Two-sided bounds on the detachment energies of CAs⁻

CAs⁻ has a bond of 1.71 Å, with z pointing from C to As. Ĥ is the Coulomb Hamiltonian of 10 electrons (30 more are frozen) in 8 orbitals: 8σ² 9σ² 10σ² 4π⁴ of Hartree–Fock (RHF) in aug-cc-pVDZ, and the 3 virtual combinations closest to the STO-3G space. Its rounded integrals define a finite-basis problem, not the continuum one. Energies are in eV, with totals counted from E(RHF) = −2271.962 Eh. The Fock levels are 8σ −18.46, 9σ −9.50 (60% on As), 10σ −4.26 (64% on C), 4π −3.19 (64% on As), 5π 11.10 (64% on C) and 11σ 20.12 (55% on As). Percentages are uncertified weights of orbitals on atoms and, below, of vectors in excitations i → a of the RHF determinant (only the largest are listed).

ψ is the lowest of 328 ¹A₁ states (in C₂v). Bound the vertical detachment energies I₁ ≤ I₂ ≤ …, counted within each symmetry, to ²B₂ and ²A₁ states of CAs in the same orbitals, with trial spaces of up to n + 1 holes and n particles (1h, 2h1p, …) and sharp floors under higher levels. Bounds are rounded outwards. Widths are taken from the printed bounds; other table entries, intermediate steps and diagnostics use unrounded values.

As exceptions, the intervals for I + ε and comparisons between bounds come from the printed numbers. In the tables, the Ritz value θ₁ is an upper bound, and so is rounded up.

A converged Temple bound fixes ψ's energy at −2.6788. Counted from there, Ritz values θ_j are upper bounds on I_j. Let W be the Gram matrix of their residuals, with W₁₁ = σ₁². Let β_m be level m + 1, rounded down after an untimed diagonalization and proved by a Cholesky factorization, so that I_(m+1) ≥ β_m. If θ_m < β_m, the eigenvalues of the m×m matrix θ_j δ_jk − W_jk/√((β_m − θ_j)(β_m − θ_k)) are lower bounds on I₁ to I_m (Lehmann; Temple for m = 1).

²B₂ has 588 states, beginning with 91% 4π hole, 92% 4π² → 5π, 77% 10σ² → 5π and 94% 4π² → 5π, and β₁ = 8.25, β₂ = 8.84 and β₃ = 9.08. The bare 4π hole has θ = 3.191 + 2.679, and 7.3% of its variance is from 2h1p terms; its largest part is 24% 10σ 4π² → 5π 11σ. At 4h3p, θ₁ = 3.574, θ₂ = 8.300, W₁₁ = 5.188, W₂₂ = 1.926 and |W₁₂| = 0.04146. Temple gives I₁ ≥ 3.574 − 5.188/(8.25 − 3.574) ≈ 2.46. For m = 2 the diagonal is 3.574 − 5.188/5.266 = 2.59 and 8.300 − 1.926/0.540 = 4.73, and the coupling 0.04146/√(5.266×0.540) = 0.0246, so I₁ ≥ 2.58 and I₂ ≥ 4.73.
space | size | ms | θ₁ | σ₁ | I₁ ≥ (m = 1) | I₁ ≥ (m = 2) | I₁ ≥ (m = 3) | I₂ without β₁
1h | 1 | 1 | 5.87 | 8.51 | −24.53 | – | – | –
2h1p | 20 | 2 | 5.65 | 8.41 | −21.53 | – | – | ≤ 9.61
3h2p | 117 | 3 | 3.64 | 2.79 | 1.94 | – | – | ≤ 9.07
4h3p | 320 | 10 | 3.58 | 2.28 | 2.46 | 2.58 | −53.74 | [4.73, 8.30]
5h4p | 506 | 28 | 3.481 | 0.481 | 3.431 | 3.436 | 3.437 | [7.55, 8.27]
6h5p | 578 | 36 | 3.4770 | 0.171 | 3.4707 | 3.4714 | 3.4714 | [8.240, 8.259]
At 4h3p, m = 3 is 51 times looser than Temple.

²A₁ has 616 states, beginning with 76% 10σ hole, 50% 10σ 4π → 5π, 91% 10σ 4π → 5π and 47% 9σ hole, and β₁ = 6.88, β₂ = 8.49 and β₃ = 8.74. The bare 10σ hole has θ = 4.265 + 2.679, and 34% of its variance is from 2h1p terms; its largest part is 29% 10σ 4π² → 5π². At 4h3p, Temple gives I₁ ≥ 2.861 − 2.698²/(6.88 − 2.861) ≈ 1.04.
space | size | ms | θ₁ | σ₁ | I₁ ≥ (m = 1) | I₁ ≥ (m = 2) | I₁ ≥ (m = 3)
1h | 3 | 2 | 6.95 | 10.6 | – | – | –
2h1p | 26 | 1 | 4.87 | 8.18 | −28.43 | – | –
3h2p | 129 | 3 | 3.20 | 4.55 | −2.43 | −34.07 | –
4h3p | 334 | 11 | 2.87 | 2.70 | 1.04 | 1.51 | −3.97
5h4p | 528 | 28 | 2.74 | 1.02 | 2.47 | 2.54 | 2.55
6h5p | 602 | 39 | 2.718 | 0.398 | 2.678 | 2.689 | 2.690
At 6h5p, m = 3 is 1.4 times as tight as Temple. At 4h3p, m = 3 is 3.7 times looser than Temple.

The best bounds, including those from β, compare with Koopmans' theorem (ε is the Fock level, as rounded) as follows, for the distinct tabulated levels enclosed to within 2 eV:
state | largest part | I | width/I | Koopmans' −ε | I + ε
1 ²A₁ | 76% 10σ hole | [2.690, 2.718] | 1.0% | 4.26 | [−1.570, −1.542]
1 ²B₂ | 91% 4π hole | [3.4714, 3.4770] | 0.16% | 3.19 | [0.2814, 0.2870]
2 ²B₂ | 92% 4π² → 5π | [8.25, 8.259] | 0.11% | – | –

So 1 ²A₁ lies at least 0.7534 eV below 1 ²B₂, against Koopmans' order.